The π–π dispersion coefficient between benzocyclobutadiene and 1,4-azaborine

Benzocyclobutadiene, C₈H₆, has the SMILES C1=Cc2ccccc12, whose order numbers its heavy atoms. It is held planar, with these (y, z) in Å and their images under y → −y: C1 (0.68, 2.12), C3 (−0.71, 0.60), C4 (−1.45, −0.55), C5 (−0.69, −1.77). Hydrogens lie on the outer bisectors, with C–H = 1.09 Å. It is described by 8 π electrons (46 more are frozen) in 8 orbitals: π₁² π₂² π₃² π₄² of Hartree–Fock (RHF) in cc-pVDZ, and the 4 virtual π combinations closest to the STO-3G space.

1,4-Azaborine, C₄H₆BN, is the planar ring NH–CH–CH–BH–CH–CH, numbered 1 to 6 in that order. The ring atoms lie on a circle in the yz plane, with z pointing from its centre to N1 and numbers increasing from +z towards +y, and outside bonds are radial. Its bonds, and their symmetric copies, are N1–C2 = 1.36, C2–C3 = 1.37, C3–B4 = 1.53, N–H = 1.01, C–H = 1.09 and B–H = 1.19 Å. It is described by 6 π electrons (36 more are frozen) in 6 orbitals: π₁² π₂² π₃² of Hartree–Fock (RHF) in cc-pVDZ, and the 3 virtual π combinations closest to the STO-3G space.

Each is in the lowest totally symmetric singlet state of its Coulomb Hamiltonian, whose rounded integrals define a finite-basis problem. Let s and ω be the squared transition dipoles along an axis i and the excitation energies of benzocyclobutadiene, s′ and ω′ those of 1,4-azaborine along j, and X_ij = Σss′/(ω + ω′). Bound the dispersion energy −C₆/R⁶ in atomic units from moments of the two spectra. Bounds are rounded outwards. Widths are taken from the printed bounds; other table entries, intermediate steps and diagnostics use unrounded values.

As exceptions, the intervals for C₆, the geometric mean and Tang's rule come from other printed intervals. So does any percentage after “at least”, which is rounded down.

In each energy, 1/(ω + ω′) has derivatives of alternating sign. So Gauss's rule from k Lanczos steps (a₁ is the mean ω, b₁ its spread) bounds X from below, and Radau's, with one more line at the gap Δ, from above. The ground states and gaps come from untimed diagonalizations, and are then verified. Each row gives a spectrum's main excitation, its moments, and both rules as strengths at energies (π orbitals give no dipole along x):
spectrum | largest part | Δ | Σs | a₁ | b₁ | Radau, k = 1 | a₂ | Gauss, k = 2
benzocyclobutadiene, z | 48% π₄ → π₆ | 0.233 | 5.386 | 0.4075 | 0.0678 | 0.706 at 0.2330, 4.680 at 0.4338 | 0.8352 | 5.261 at 0.3970, 0.126 at 0.8456
benzocyclobutadiene, y | 30% π₃ → π₆ | 0.260 | 6.194 | 0.4688 | 0.0594 | 0.463 at 0.2600, 5.731 at 0.4857 | 0.8679 | 6.065 at 0.4602, 0.129 at 0.8765
1,4-azaborine, z | 55% π₃ → π₄ | 0.289 | 5.250 | 0.3974 | 0.104 | 2.505 at 0.2890, 2.744 at 0.4963 | 0.5689 | 4.299 at 0.3487, 0.950 at 0.6176
1,4-azaborine, y | 43% π₃ → π₅ | 0.312 | 3.339 | 0.4169 | 0.0768 | 1.164 at 0.3120, 2.175 at 0.4731 | 0.8403 | 3.239 at 0.4034, 0.100 at 0.8537

The gaps alone give X_zz ≤ 5.386×5.250/(0.233 + 0.289) ≈ 54.2, and the means give X_zz ≥ 5.386×5.250/(0.4075 + 0.3974) ≈ 35.1. The two-line Radau spectra give X_zz ≤ 0.706×2.505/0.5220 + 0.706×2.744/0.7293 + 4.680×2.505/0.7228 + 4.680×2.744/0.9301 ≈ 36.1, and the Gauss ones X_zz ≥ 5.261×4.299/0.7457 + 5.261×0.950/1.0146 + 0.126×4.299/1.1943 + 0.126×0.950/1.4632 ≈ 35.7. Averaged over orientations, C₆ = ⅔(X_zz + X_zy + X_yz + X_yy).
k | Lanczos ms | X_zz | X_zy | X_yz | X_yy | C₆ | width/middle
1 | 1 | [35.13, 36.08] | [21.81, 22.22] | [37.54, 38.35] | [23.34, 23.68] | [78.5, 80.3] | 2.3%
2 | 2 | [35.794, 35.840] | [22.040, 22.063] | [38.121, 38.156] | [23.541, 23.558] | [79.664, 79.745] | 0.10%
3 | 3 | [35.8238, 35.8285] | [22.0531, 22.0550] | [38.1444, 38.1475] | [23.5513, 23.5525] | [79.7150, 79.7224] | 0.0093%

From k = 2, taking only benzocyclobutadiene to k = 3 closes 30% of the unrounded width, and taking only 1,4-azaborine there closes 61%.

At a fixed orientation, the pair of axes along the separation (listed first) counts four times and each transverse pair once. For example:
axes of benzocyclobutadiene | parallel axes of 1,4-azaborine | C₆ | k = 3
x, y, z | x, y, z | X_yy + X_zz | [59.3751, 59.3810]
x, y, z | x, z, y | X_yz + X_zy | [60.1975, 60.2025]
x, y, z | z, x, y | X_zy | [22.0531, 22.0550]
x, y, z | y, x, z | X_zz | [35.8238, 35.8285]
z, x, y | x, y, z | X_yz | [38.1444, 38.1475]
z, x, y | x, z, y | X_yy | [23.5513, 23.5525]
z, x, y | z, x, y | X_yy + 4X_zz | [166.846, 166.867]

With up to 14 steps, the like pairs' coefficients are C in [102.54, 102.55] (benzocyclobutadiene) and C′ in [62.157, 62.158] (1,4-azaborine). Their geometric mean, [79.834, 79.840], is an upper bound by Cauchy–Schwarz, and is at least 0.13% too high. With the mean polarizabilities α in [17.840, 17.841] and α′ in [14.760, 14.761], Tang's rule 2CC′/(Cα′/α + C′α/α′) gives [79.686, 79.693], at least 0.027% too low.